A donor in a parabolic dot

The confinement has ω_x = 0.5, ω_y = 0.5 and ω_z = 4. In effective atomic units and without spin, H = ½p² + 0.125x² + 0.125y² + 8z² − 1/r. Enclose E, the lowest level with L_z = m = 0 and even parity under z → −z, in the 3D continuum.

Bounds, including intermediate ones, are rounded outwards (lower ones down, upper ones up). Gaps and percentages come from the printed numbers.

Expanded, H = H₀ − 1/r with H₀ = ½p² + 0.125ρ² + 8z², where ρ² = x² + y². Its transverse frequency is 0.5. Its spectrum in the sector starts at E₀ = 0.5 + 0.5·4 = 2.5.

Dropping the harmonic terms leaves the Coulomb level n = 1, so E ≥ −1/2. Giving 0.26p² to the attraction puts its level n = 1 at −0.5/0.52. Then H₀ − 0.26p² starts at 2.5·√0.48 ≥ 1.732. Together, E ≥ 0.770. From above, the trial function e^(−λr) with nℓ = 1s has ⟨H⟩ = 0.5λ² − λ + 8.25/λ², and λ = 2.3 gives E ≤ 1.905.

To prove E ≥ ε, show that H − ε has no negative eigenvalue. For a share t of the kinetic energy, write H − ε = [t(p² + λ²)/2 − 1/r] + W. The bracket is diagonal in the Sturmians, which are Coulomb functions with the common exponent λ and ⟨1/r⟩ = 1. Its entries are tλn − 1, with n = radial nodes + ℓ + 1, so only the first few are negative. If W ≥ 0, then W ≥ WP(PWP)⁻¹PW for any projector P (Aronszajn), and with P on a few Sturmians that leaves a finite matrix. For one function φ, with w = ⟨s, Wφ⟩ on each Sturmian s, the determinant changes sign, so that one negative eigenvalue is lifted, if ⟨φ, Wφ⟩ + Σw²/(tλn − 1) < 0. Sturmians left out of a table have w = 0.

Take t = 0.256, λ = 3 and ε = 0.99. Then H₀ − 0.128p² starts at 2.5·√0.744 ≥ 2.1563. That is at least ε + tλ²/2 = 2.142, so W ≥ 0. For the single Sturmian φ with nℓ = 1s,
  Wφ = [2.232/r − 5.49 + 0.125ρ² + 8z²]φ.
The table has each operator's element between s and φ at λ = 1. By scaling, w is their sum with the weights −5.49/3 = −1.83, 0.125/3³ ≈ 0.0046296 and 8/3³ ≈ 0.29630, plus 2.232 for s = φ.
s (nℓ) | overlap | ρ² | z² | w | tλn − 1 | w²/(tλn − 1)
1s | 1 | 2 | 1 | 0.7076 | −0.232 | −2.158
2s | −√2/2 | −3√2 | −3√2/2 | 0.6458 | 0.536 | 0.7781
3s | 0 | 2√3 | √3 | 0.5292 | 1.304 | 0.2148
3d | 0 | −√6 | √6 | 0.7144 | 1.304 | 0.3914
4s | 0 | −1 | −1/2 | −0.1528 | 2.072 | 0.01127
4d | 0 | 1 | −1 | −0.2917 | 2.072 | 0.04107
The last column and ⟨φ, Wφ⟩ = 0.7076 add up to −0.014 < 0. That lifts the bracket's only negative entry, so E ≥ 0.99.

A mixture φ = Σ c·s does better, at t = 0.24, λ = 3 and ε = 1.06. Then H₀ − 0.12p² starts at 2.5·√0.76 ≥ 2.1794. That covers ε + tλ²/2 = 2.14. With ⟨X⟩ for ⟨s, Xφ⟩ at λ = 3,
  w = ⟨s, Wφ⟩ = 2.28·n·c − 5.56⟨1⟩ + 0.125⟨ρ²⟩ + 8⟨z²⟩.
s (nℓ) | c | ⟨1⟩ | ⟨ρ²⟩ | ⟨z²⟩ | w | tλn − 1 | w²/(tλn − 1)
1s | 20 | 7.609 | 2.072 | 0.9001 | 10.75 | −0.28 | −412.7
2s | −4 | −6.9725 | −4.8117 | −1.9247 | 4.528 | 0.44 | 46.60
3s | −1 | 0.6330 | 4.289 | 1.359 | 1.049 | 1.16 | 0.95
3d | −1 | −1.000 | −3.314 | 1.759 | 12.38 | 1.16 | 132.1
4s | 0 | 0.5774 | −1.091 | 0.1348 | −2.268 | 1.88 | 2.736
4d | 0 | 0.4082 | 1.943 | −0.03763 | −2.328 | 1.88 | 2.883
5s | 0 | 0 | −0.4762 | −0.5424 | −4.399 | 2.6 | 7.443
5d | 0 | 0 | −0.1568 | −0.8615 | −6.912 | 2.6 | 18.38
5g | 0 | 0 | 0.6506 | −0.6506 | −5.123 | 2.6 | 10.09
6s | 0 | 0 | 0.2249 | 0.1680 | 1.372 | 3.32 | 0.57
6d | 0 | 0 | −0.09700 | 0.3049 | 2.427 | 3.32 | 1.8
6g | 0 | 0 | −0.2057 | 0.2057 | 1.620 | 3.32 | 0.79
Here Σ cw = 183.5 and the last column sums to −188.4. Their total is negative, so E ≥ 1.06.

Now P takes all Sturmians with n ≤ N. The upper bound is Rayleigh–Ritz's in the same shells, with its own λ, and both are checked in interval arithmetic.
N | functions | λ | t | lower | upper | gap/binding | seconds, given λ
1 | 1 | 2.9 | 0.27 | 1.00 | 1.91 | 0.67 | 0.01
2 | 2 | 4 | 0.16 | 1.01 | 1.67 | 0.49 | 0.01
3 | 4 | 3.5 | 0.188 | 1.095 | 1.27 | 0.13 | 0.01
5 | 9 | 4 | 0.1467 | 1.134 | 1.170 | 0.027 | 0.01
7 | 16 | 4 | 0.1457 | 1.1449 | 1.1523 | 0.0055 | 0.02
10 | 30 | 4 | 0.1454 | 1.14751 | 1.14853 | 7.5e-4 | 0.02
14 | 56 | 5 | 0.09811 | 1.147741 | 1.147791 | 3.7e-5 | 0.04
20 | 110 | 6 | 0.07016 | 1.1477548 | 1.14775624 | 1.1e-6 | 0.1
28 | 210 | 6 | 0.07 | 1.147755929 | 1.147755941 | 8.9e-9 | 0.07
The binding energy obeys 1.352244059 ≤ E₀ − E ≤ 1.352244071, and relative gaps use its lower end. The earlier lower bounds fall short of the best upper one by 122% (free atom), 28% (shared kinetic energy), 12% (one-function projection) and 6.5% (mixture). For a host like CdTe (mass 0.1, permittivity 10) the energy unit is 27.2 meV, so this level lies about 36.8 meV below E₀.

Keeping only the lowest angular momenta, at N = 14 and the same λ, with t searched afresh:
max ℓ | its weight in ψ at N = 28 (uncertified) | lower | upper
0 | 0.8993 | 1.03 | 1.62
2 | 0.0886 | 1.127 | 1.233
4 | 0.0104 | 1.1436 | 1.166
6 | 0.0014 | 1.14690 | 1.1515
8 | 2.2e-4 | 1.14757 | 1.14853

The best Ritz function's moments (uncertified), with the first trial's in brackets, are ⟨1/r⟩ ≈ 1.71 (2.30), ⟨ρ²⟩ ≈ 0.780 (0.378) and ⟨z²⟩ ≈ 0.113 (0.189).

Varying a factor on the confining frequencies:
factor | E₀ | binding at least | at most
0.3 | 0.75 | 0.9059 | 0.9060
0.7 | 1.75 | 1.1896 | 1.1897
1 | 2.5 | 1.3522 | 1.3523
1.4 | 3.5 | 1.5358 | 1.5359

The sector's lowest level of H + gρ² is concave in g, and its slope is the mean ⟨ρ²⟩. So the chords between lower bounds at ±g and E ≤ 1.147755941 enclose that mean.
g | lower at g | lower at −g | mean ≥ | ≤
0.04 | 1.178074223 | 1.115547349 | 0.757 | 0.806
0.004 | 1.150865150 | 1.144627987 | 0.7773 | 0.7820
0.0004 | 1.148067686 | 1.147443985 | 0.77936 | 0.77989